Three-index conditions on a few orbitals: BeH₃⁻, (6e, 7o)

The model geometry is planar D3h, with these bond lengths in Å: each Be–H 1.43. H is the Coulomb Hamiltonian of 6 electrons in the 7 natural orbitals of a ¹A₁ CASSCF/cc-pVDZ solution, with 1 inner orbital (1 a₁) kept full. This finite model is defined by its integrals in double precision, and its lower bounds say nothing about the continuum.

Orbitals (C2v labels; main atomic weights):
1 (a₁): σ(Be–H); H1 1s 39%, Be 2s 39%
2 (b₂): σ(Be–H2, Be–H3); H2/H3 1s 85%, Be 2p 15%
3 (a₁): σ(Be–H); H2/H3 1s 46%, H1 1s 37%
4 (a₁): σ*(Be–H); Be 2s 55%, H2/H3 1s 26%
5 (a₁): σ*(Be–H1); Be 2p 77%, H1 1s 9%
6 (b₂): on Be; Be 2p 77%, H2/H3 1s 14%
7 (b₁): Be 2pπ

The determinant Φ with occupations |2220000⟩ lies at −16.3354 hartree. E is H's lowest singlet eigenvalue, in millihartree (mEh) from there, and −E will be called the correlation energy. On which orbitals must T1 and T2′ be imposed to mend the DQG lower bound?

Energy bounds are rounded outwards (lower ones down, upper ones up). The gaps and percentages that follow come from the printed numbers.

⟨H⟩ is linear in the one- and two-electron density matrices (the moments), so its minimum under conditions that every state obeys is a lower bound, here certified in interval arithmetic. The minimizing moments are called the optimum. With annihilators a, occupations n = a†a and their total N, ⟨B†B⟩ ≥ 0 for any linear combination B of monomials aa (D), a†a† (Q) or a†a (G). For aaa (T1) or a†aa (T2), the three-electron terms cancel in ⟨B†B + BB†⟩ ≥ 0. T2′ is ⟨B†B + CC†⟩ ≥ 0, where C is of type a†aa and B adds single annihilators to it. The moments are spin-invariant, and obey the sum rules ⟨X(N − 6)⟩ = ⟨XS_z⟩ = 0 for X = 1 or a†a.

Full CI (152 ¹A₁ functions) gives a state Ψ with the leading weights |2220000⟩ 0.970, |1211100⟩ 0.0046, |2111010⟩ 0.0040, |2020020⟩ 0.0026, |1121010⟩ 0.0023, |2110110⟩ 0.0020 and occupations 1.984, 1.978, 1.977, 0.023, 0.017, 0.017, 0.005. Ψ proves E ≤ −40.9373 and is numerically exact, so a lower bound's gap to that is its own slack. DQG gives E ≥ −45.06 in 0.2 s, a gap of 4.1227 mEh, or 10% of the correlation energy.

Restricted to k orbitals, T1 and T2′ are matrices with one row for each operator, or k(2k² − k + 1) spin-adapted rows. The DQG optimum, with (uncertified) occupations 1.980, 1.976, 1.976, 0.023, 0.019, 0.019, 0.007, violates them by over 10⁻⁵ on 8 of the 21 pairs, 29 of the 35 triples and 35 of the 35 quadruples of orbitals. An eigenvalue is the least value of a condition's mean square over B with coefficients of norm 1. Each line below adds the conditions on one of the most violated sets to DQG, or on all sets of a size at once, as separate matrices.
orbitals | rows | lowest eigenvalue | E ≥ | DQG gap closed
{1,3} | 14 | −0.00064 | −45.03 | 0.7%
{3,7} | 14 | −0.00022 | −45.06 | 0%
{3,4,5} | 48 | −0.0032 | −44.91 | 3.6%
{2,4,5} | 48 | −0.0016 | −45.00 | 1.5%
{1,2,3} | 48 | −0.0012 | −44.97 | 2.2%
{1,3,4,5} | 116 | −0.0048 | −44.35 | 17%
{3,4,5,6} | 116 | −0.0033 | −44.68 | 9.2%
{2,3,4,5} | 116 | −0.0032 | −44.86 | 4.9%
{3,4,5,7} | 116 | −0.0032 | −44.89 | 4.1%
all pairs | 294 | – | −45.02 | 1.0%
all triples | 1680 | – | −44.58 | 12%
all quadruples | 4060 | – | −43.47 | 39%

Now grow the best of those quadruples, 1, 3 [σ(Be–H)], 4 [σ*(Be–H)] and 5 [σ*(Be–H1)], by adding each time the orbital that exposes the lowest eigenvalue. The DQG optimum violates T1 on the set. Take B₁ = a₄↓a₃↑a₁↑ and B₂ = a₅↓a₃↑a₁↑ (braces are anticommutators).
rounded mean of | Ψ | DQG
{B₁†, B₁} = n₁↑n₃↑n₄↓ + (1−n₁↑)(1−n₃↑)(1−n₄↓) = 1 − n₁↑ − n₃↑ − n₄↓ + n₁↑n₃↑ + n₁↑n₄↓ + n₃↑n₄↓ | 0.0040 | 0.0038
{B₂†, B₂} = n₁↑n₃↑n₅↓ + (1−n₁↑)(1−n₃↑)(1−n₅↓) | 0.0015 | 0.0003
{B₁†, B₂} = [n₁↑n₃↑ − (1−n₁↑)(1−n₃↑)]a†₄↓a₅↓ = −(1 − n₁↑ − n₃↑)a†₄↓a₅↓ | −0.0023 | −0.0018
In the last column the cross term's size exceeds the Cauchy–Schwarz limit √(0.0038×0.0003) = 0.0011. For B = B₁ + 2B₂, ⟨B†B + BB†⟩ = 0.0038 + 4×0.0003 − 4×0.0018 = −0.0022, against 0.0008 in Ψ.
The DQG optimum violates T2′ on the set. For B = a†₁↓a₃↑a₁↑, {B†, B} = n₁↑(1−n₁↓)n₃↑ + (1−n₁↑)n₁↓(1−n₃↑) = n₁↓ − n₁↑n₁↓ + n₁↑n₃↑ − n₁↓n₃↑ has the mean 0.0013 in Ψ, but −0.0006 in that optimum. With 116 rows on {1,3,4,5} (0.3 s), E ≥ −44.35: 17% of the DQG gap is closed.

Adding orbital 2, 6 or 7 would expose an eigenvalue of −0.0030, −0.0029 or −0.00085, so 2 [σ(Be–H2, Be–H3)] is next. The previous optimum violates T2′ on the enlarged set. Take B₁ = a†₃↓a₅↑a₃↑, B₂ = a†₁↓a₅↑a₁↑ and B₃ = a†₂↓a₅↑a₂↑.
rounded mean of | Ψ | optimum
{B₁†, B₁} = n₃↑(1−n₃↓)n₅↑ + (1−n₃↑)n₃↓(1−n₅↑) = n₃↓ − n₃↑n₃↓ + n₃↑n₅↑ − n₃↓n₅↑ | 0.00661 | 0.00573
{B₂†, B₂} = n₁↑(1−n₁↓)n₅↑ + (1−n₁↑)n₁↓(1−n₅↑) | 0.00445 | 0.00346
{B₃†, B₃} = n₂↑(1−n₂↓)n₅↑ + (1−n₂↑)n₂↓(1−n₅↑) | 0.00385 | 0.00144
{B₁†, B₂} = [n₅↑ + (1−n₅↑)]a†₁↓a†₃↑a₃↓a₁↑ = a†₁↓a†₃↑a₃↓a₁↑ | −0.00323 | −0.00333
{B₁†, B₃} = [n₅↑ + (1−n₅↑)]a†₂↓a†₃↑a₃↓a₂↑ = a†₂↓a†₃↑a₃↓a₂↑ | −0.00280 | −0.00162
{B₂†, B₃} = [n₅↑ + (1−n₅↑)]a†₁↑a†₂↓a₂↑a₁↓ = a†₁↑a†₂↓a₂↑a₁↓ | −0.00129 | −0.00067
For B = B₁ + B₂ + B₃, the last column gives ⟨B†B + BB†⟩ = 0.00573 + 0.00346 + 0.00144 − 2×0.00333 − 2×0.00162 − 2×0.00067 = −0.00061, against 0.00027 in Ψ. With 230 rows on {1,2,3,4,5} (0.6 s), E ≥ −43.58: 36% of the DQG gap is closed.

Adding orbital 6 or 7 would expose an eigenvalue of −0.0049 or −0.0021, so 6 [on Be] is next. The previous optimum violates T1 on the enlarged set. Take B₁ = a₄↑a₂↑a₁↑, B₂ = a₄↑a₃↑a₂↑ and B₃ = a₆↑a₃↑a₁↑.
rounded mean of | Ψ | optimum
{B₁†, B₁} = n₁↑n₂↑n₄↑ + (1−n₁↑)(1−n₂↑)(1−n₄↑) = 1 − n₁↑ − n₂↑ − n₄↑ + n₁↑n₂↑ + n₁↑n₄↑ + n₂↑n₄↑ | 0.0040 | 0.0043
{B₂†, B₂} = n₂↑n₃↑n₄↑ + (1−n₂↑)(1−n₃↑)(1−n₄↑) | 0.0034 | 0.0039
{B₃†, B₃} = n₁↑n₃↑n₆↑ + (1−n₁↑)(1−n₃↑)(1−n₆↑) | 0.0046 | 0.0030
{B₁†, B₂} = −[n₂↑n₄↑ − (1−n₂↑)(1−n₄↑)]a†₁↑a₃↑ = (1 − n₂↑ − n₄↑)a†₁↑a₃↑ | −0.0004 | −0.0014
{B₁†, B₃} = [n₁↑ + (1−n₁↑)]a†₂↑a†₄↑a₆↑a₃↑ = a†₂↑a†₄↑a₆↑a₃↑ | 0.0031 | 0.0029
{B₂†, B₃} = [n₃↑ + (1−n₃↑)]a†₂↑a†₄↑a₆↑a₁↑ = a†₂↑a†₄↑a₆↑a₁↑ | 0.0022 | 0.0024
For B = B₁ + B₂ − B₃, the last column gives ⟨B†B + BB†⟩ = 0.0043 + 0.0039 + 0.0030 − 2×0.0014 − 2×0.0029 − 2×0.0024 = −0.0022, against 0.0006 in Ψ.
The previous optimum violates T2′ on the enlarged set. Take B₁ = a†₄↓a₆↑a₅↑ and B₂ = a†₆↓a₅↑a₄↑.
rounded mean of | Ψ | optimum
{B₁†, B₁} = (1−n₄↓)n₅↑n₆↑ + n₄↓(1−n₅↑)(1−n₆↑) = n₄↓ − n₄↓n₅↑ − n₄↓n₆↑ + n₅↑n₆↑ | 0.00488 | 0.00382
{B₂†, B₂} = n₄↑n₅↑(1−n₆↓) + (1−n₄↑)(1−n₅↑)n₆↓ | 0.00401 | 0.00295
{B₁†, B₂} = [n₅↑ + (1−n₅↑)]a†₆↑a†₆↓a₄↓a₄↑ = a†₆↑a†₆↓a₄↓a₄↑ | 0.00367 | 0.00377
In the last column the cross term's size exceeds the Cauchy–Schwarz limit √(0.00382×0.00295) = 0.00336. For B = B₁ − B₂, ⟨B†B + BB†⟩ = 0.00382 + 0.00295 − 2×0.00377 = −0.00077, against 0.00155 in Ψ. With 402 rows on {1,2,3,4,5,6} (1.2 s), E ≥ −41.262: 92% of the DQG gap is closed.

Orbital 7 [Be 2pπ] comes last. The previous optimum violates T1 on the enlarged set. Take B₁ = a₇↑a₅↑a₃↑, B₂ = a₇↑a₄↑a₃↑, B₃ = a₇↑a₆↑a₂↑ and B₄ = a₇↑a₄↑a₁↑.
rounded mean of | Ψ | optimum
{B₁†, B₁} = n₃↑n₅↑n₇↑ + (1−n₃↑)(1−n₅↑)(1−n₇↑) = 1 − n₃↑ − n₅↑ − n₇↑ + n₃↑n₅↑ + n₃↑n₇↑ + n₅↑n₇↑ | 0.006502 | 0.006559
{B₂†, B₂} = n₃↑n₄↑n₇↑ + (1−n₃↑)(1−n₄↑)(1−n₇↑) | 0.006032 | 0.006103
{B₃†, B₃} = n₂↑n₆↑n₇↑ + (1−n₂↑)(1−n₆↑)(1−n₇↑) | 0.005711 | 0.005464
{B₄†, B₄} = n₁↑n₄↑n₇↑ + (1−n₁↑)(1−n₄↑)(1−n₇↑) | 0.004013 | 0.004050
{B₁†, B₂} = [n₃↑n₇↑ − (1−n₃↑)(1−n₇↑)]a†₅↑a₄↑ = −(1 − n₃↑ − n₇↑)a†₅↑a₄↑ | −0.000796 | −0.000721
{B₁†, B₃} = [n₇↑ + (1−n₇↑)]a†₃↑a†₅↑a₆↑a₂↑ = a†₃↑a†₅↑a₆↑a₂↑ | −0.002028 | −0.002014
{B₁†, B₄} = [n₇↑ + (1−n₇↑)]a†₃↑a†₅↑a₄↑a₁↑ = a†₃↑a†₅↑a₄↑a₁↑ | 0.003051 | 0.003040
{B₂†, B₃} = [n₇↑ + (1−n₇↑)]a†₃↑a†₄↑a₆↑a₂↑ = a†₃↑a†₄↑a₆↑a₂↑ | 0.003079 | 0.003068
{B₂†, B₄} = [n₄↑n₇↑ − (1−n₄↑)(1−n₇↑)]a†₃↑a₁↑ = −(1 − n₄↑ − n₇↑)a†₃↑a₁↑ | −0.000513 | −0.000590
{B₃†, B₄} = [n₇↑ + (1−n₇↑)]a†₂↑a†₆↑a₄↑a₁↑ = a†₂↑a†₆↑a₄↑a₁↑ | 0.001995 | 0.002020
For B = 5B₁ − 3B₂ + 6B₃ − 7B₄, the last column gives ⟨B†B + BB†⟩ = 25×0.006559 + 9×0.006103 + 36×0.005464 + 49×0.004050 + 30×0.000721 − 60×0.002014 − 70×0.003040 − 36×0.003068 − 42×0.000590 − 84×0.002020 = −0.002862, against 0.007731 in Ψ. With 644 rows on {1,2,3,4,5,6,7} (1.7 s), E ≥ −40.9697: 99.2% of the DQG gap is closed, and 0.0324 mEh (0.079% of the correlation energy) is left.

Leaving one orbital out loses part of the full gain, from DQG to T1 and T2′ on all orbitals:
orbital | occupation in Ψ | E ≥ | share of the full gain lost
1 [σ(Be–H)] | 1.984 | −43.47 | 61%
2 [σ(Be–H2, Be–H3)] | 1.978 | −42.909 | 47%
3 [σ(Be–H)] | 1.977 | −43.53 | 63%
4 [σ*(Be–H)] | 0.023 | −43.38 | 59%
5 [σ*(Be–H1)] | 0.017 | −43.12 | 53%
6 [on Be] | 0.017 | −43.02 | 50%
7 [Be 2pπ] | 0.005 | −41.262 | 7.1%

So 6 of the 7 orbitals, with 62% of the rows, bring 93% of what all 7 gain.